Weighted clusters for a compass-type model on a partly bond-decorated hexagonal close-packed lattice, K = (0.2, 1)

Spins 1/2 with Pauli matrices σ = (X, Y, Z) sit on the infinite hexagonal close-packed lattice with an extra site on each bond of one kind. Its 3D cell has eight sites (A1, A2, B1 to B6), and B5(−1,−1,0) is B5 shifted by (−1,−1,0) cells. Each cell's 18 bonds form two symmetry classes:
class 1, K₁ = 0.2: x-bonds A1–B2, A1–B5(−1,−1,0), A1–B6, A2–B1(1,1,0), A2–B3(0,−1,0), A2–B4; y-bonds A1–B2(0,−1,0), A1–B5, A1–B6(−1,0,0), A2–B1, A2–B3, A2–B4(1,0,0) (making sheets)
class 2, K₂ = 1: x-bonds A1–A2(0,0,−1), A1–A2(−1,0,−1), A1–A2(0,1,−1); y-bonds A1–A2, A1–A2(−1,0,0), A1–A2(0,1,0) (original bonds, making a connected net)
H = Σ K σᵞᵢσᵞⱼ counts each bond once. Here γ is the bond's own axis. Bound the ground-state energy per site, e.

Bounds are rounded outwards (lower ones down, upper ones up). Unless stated otherwise, gaps and percentages come from the printed numbers.

Let k₁, k₂ be the means of ⟨σᵞσᵞ⟩ over each class. Then e = 0.3 k₁ + 0.75 k₂. A symmetry that permutes the bonds' axes permutes X, Y and Z with them, by a rotation that includes time reversal if the permutation is odd. A site's half of its bonds splits by axis into anticommuting sums, with norms (1.8, 1.8) at A1 and (0.1, 0.1) at B1. Their squares add, so e ≥ −(1/4)√(1.8² + 1.8²) − (3/4)√(0.1² + 0.1²) ≥ −0.7425.

Any state bounds e from above. These repeat a unit along the given cell vectors, perhaps with commuting or disjoint gates on top, so that interval arithmetic can evaluate them on the infinite lattice.
optimized unit | repeated by | e ≤
eight unentangled spins | (1,0,0) (0,1,0) (0,0,1) | −0.525 + 10⁻⁶
eight spins with 18 commuting gates exp(−iθSᶻSᶻ), one a bond, in local axes | (1,0,0) (0,1,0) (0,0,1) | −0.5543
one 16-site and eight 1-site clusters | (1,2,−1) (1,0,0) (0,1,1) | −0.5380
one 16-site and eight 1-site clusters joined by two 4-site gates | (1,2,−1) (1,0,0) (0,1,1) | −0.5483

For Anderson's cluster bound, spread one cell's total couplings, 2.4 for k₁ and 6 for k₂, over the matching terms in a cluster, to make an operator W. Averaged over its symmetry copies, ⟨W⟩ = 8e in the ground state, so e ≥ λ/8 for its lowest eigenvalue λ. The weights can be tuned, and other terms added with weights that cancel over equivalent places, since neither changes that average. These are six of 48 clusters tried with tuned weights, each the best trade-off of bound and simplicity in its size range, except III, picked as a weaker contrast:
I, B1 with its two neighbours and two further sites: B1, A2, A2(−1,−1,0), A1(0,−1,0), A1(0,−1,1)
II, a class-2 square with three of its 38 neighbours: A1, A2, A1(1,0,0), A2(0,0,−1), A1(0,−1,0), B2(0,−1,0), B5(0,−1,0)
III, a square with three of its 29 neighbours: A1, A2, B3, A2(0,1,0), B1(0,1,0), A2(−1,0,0), B4
IV, a hexagon with three of its 46 neighbours: A1, A2, B1, A2(−1,−1,0), A1(−1,−1,0), A2(−1,0,−1), B5(−1,−1,0), A2(−1,0,0), B3(−1,−1,0)
V, a class-2 square with seven of its 38 neighbours: A1, A2, A1(1,0,0), A2(0,0,−1), A1(0,−1,0), B2(0,−1,0), B5(0,−1,0), B3(0,0,−1), B1(1,1,0), A2(1,1,0), A2(0,1,−1)
VI, a class-2 square with eight of its 38 neighbours: A1, A2, A1(1,0,0), A2(0,0,−1), B6, A1(0,−1,0), B2(0,−1,0), B5(0,−1,0), B3(0,0,−1), B1(1,1,0), A2(1,1,0), A2(0,1,−1)

The table has certified lower bounds on e, with the number of free weights in brackets. The gap is from a row's best bound to the best trial state's energy, relative to that energy's magnitude, 0.5543.
cluster | sites | bonds by class | equal weights | tuned weights | added pair terms | added four-site terms | gap | seconds
I | 5 | 2+4 | −0.7066 | −0.6967 (1) | −0.6967 (3) | none free | 26% | <0.1
II | 7 | 4+6 | −0.6975 | −0.6924 (3) | −0.6888 (16) | −0.6887 (153) | 24% | 2
III | 7 | 6+3 | −0.9107 | −0.8078 (1) | −0.6992 (6) | −0.6887 (55) | 24% | 0.3
IV | 9 | 6+6 | −0.7238 | −0.6651 (10) | −0.6305 (66) | not run | 14% | 6
V | 11 | 8+8 | −0.7035 | −0.6463 (6) | −0.6183 (35) | not run | 12% | 12
VI | 12 | 10+8 | −0.7087 | −0.6454 (7) | −0.6124 (46) | not run | 10% | 23
On VI, tuned weights close 41% of the gap from −0.7087 and added pair terms 21%.

Number the sites of VI from 1 to 12. Each row's terms share its weight evenly.
for | terms | equal weight | mean in a ground state of that W | tuned weight
k₁ | 1–5, 3–5 | 0.48 | −0.636 | 0.2
k₁ | 1–7, 3–8 | 0.48 | −0.325 | 0.3
k₁ | 2–10, 4–9 | 0.48 | −0.174 | 1.6
k₁ | 6–7, 6–8 | 0.48 | −0.614 | 0.3
k₁ | 9–12, 10–11 | 0.48 | −0.981 | 0
k₂ | 1–2, 3–4 | 1.5 | −0.463 | 2.2
k₂ | 1–4, 2–3 | 1.5 | −0.867 | 1.7
k₂ | 1–12, 3–11 | 1.5 | −0.878 | 0.6
k₂ | 2–6, 4–6 | 1.5 | −0.698 | 1.5
Equal weights let k₂ be −0.878 on 1–12 but −0.463 on the equivalent 1–2. Tuning gives these two terms the weights 0.30 and 1.1, and both means become −0.655 in a mixture of the tuned W's lowest states. With these rounded weights, interval Cholesky factorization proves W ≥ −5.1639, so e ≥ −0.6455. The table's −0.6454 comes from a separate certificate, with the weights tuned to seven decimals.

That optimum still tells apart operators that the lattice makes equivalent. Added terms equalize the sets (a), (b) and (c) in turn, each the best of up to four tried, using eleven of the 39 further free weights.
set | added terms | mean just before its turn | weight
(a) | X₁X₃, Y₁Y₃ | 0.515 | −0.14
(a) | X₁X₆, Y₃Y₆ | 0.532 | 0.1
(a) | X₃X₆, Y₁Y₆ | 0.517 | −0.07
(a) | X₂X₁₁, Y₄Y₁₂ | −0.033 | −0.58
(a) | X₄X₁₂, Y₂Y₁₁ | 0.718 | 0.69
(b) | X₃X₅, Y₁Y₅ | −0.487 | 0.44
(b) | X₁X₇, Y₃Y₈ | −0.487 | 0.05
(b) | X₄X₉, Y₂Y₁₀ | −0.482 | −0.25
(b) | X₆X₈, Y₆Y₇ | −0.622 | −0.08
(b) | X₁₀X₁₁, Y₉Y₁₂ | −0.678 | −0.16
(c) | X₁X₉, Y₃Y₁₀ | 0.470 | −0.6
(c) | X₄X₅, Y₂Y₅ | 0.555 | 0.22
(c) | X₄X₈, Y₂Y₇ | 0.564 | 0.35
(c) | X₄X₇, Y₂Y₈ | 0.527 | 0.03
The nine earlier weights are now 0.45, 1.12, 0.69, 0.2, −0.06, 2.03, 1.97, 1.51, 0.49. With this rounding, W ≥ −4.9189, so e ≥ −0.6149, a gain of 0.0306. With unrounded weights, the three steps bring 73%, 16% and 11% of the gain. The table's −0.6124 comes from a separate certificate, with all 46 free weights tuned to seven decimals.

The best lower bound is the table's entry for VI with added pair terms, whose certificate isn't printed. So −0.6124 ≤ e ≤ −0.5543, which is 0.0293 to 0.0874 below the unentangled state's −0.525.
uncertified mean | optimum of cluster VI | best trial state | difference × coefficient in e
k₁ | −0.5488 | −0.5092 | 0.0119
k₂ | −0.5970 | −0.5354 | 0.0462
The last column adds up to 0.0581, which is cluster VI's gap.

Retuning cluster V, without added terms, at other values of K₁ gives these bounds, beside its uncertified means:
K₁ | e ≥ | k₁ | k₂
−0.4 | −0.8179 | 0.60 | −0.61
−0.2 | −0.6463 | 0.53 | −0.65
0 | −0.5304 | 0.001 | −0.71
0.4 | −0.8179 | −0.60 | −0.61
0.6 | −1.0022 | −0.62 | −0.59
1 | −1.3818 | −0.64 | −0.56
Used as a trial state at another K₁, the original ground state has energy e + (1.5 k₁)(K₁ − 0.2), which can't be below that row's bound. Since e ≤ −0.5543, K₁ = 1 gives k₁ ≥ (−1.3818 + 0.5543)/1.2 ≥ −0.690 and K₁ = 0 gives k₁ ≤ (−0.5304 + 0.5543)/(−0.3) ≤ −0.079.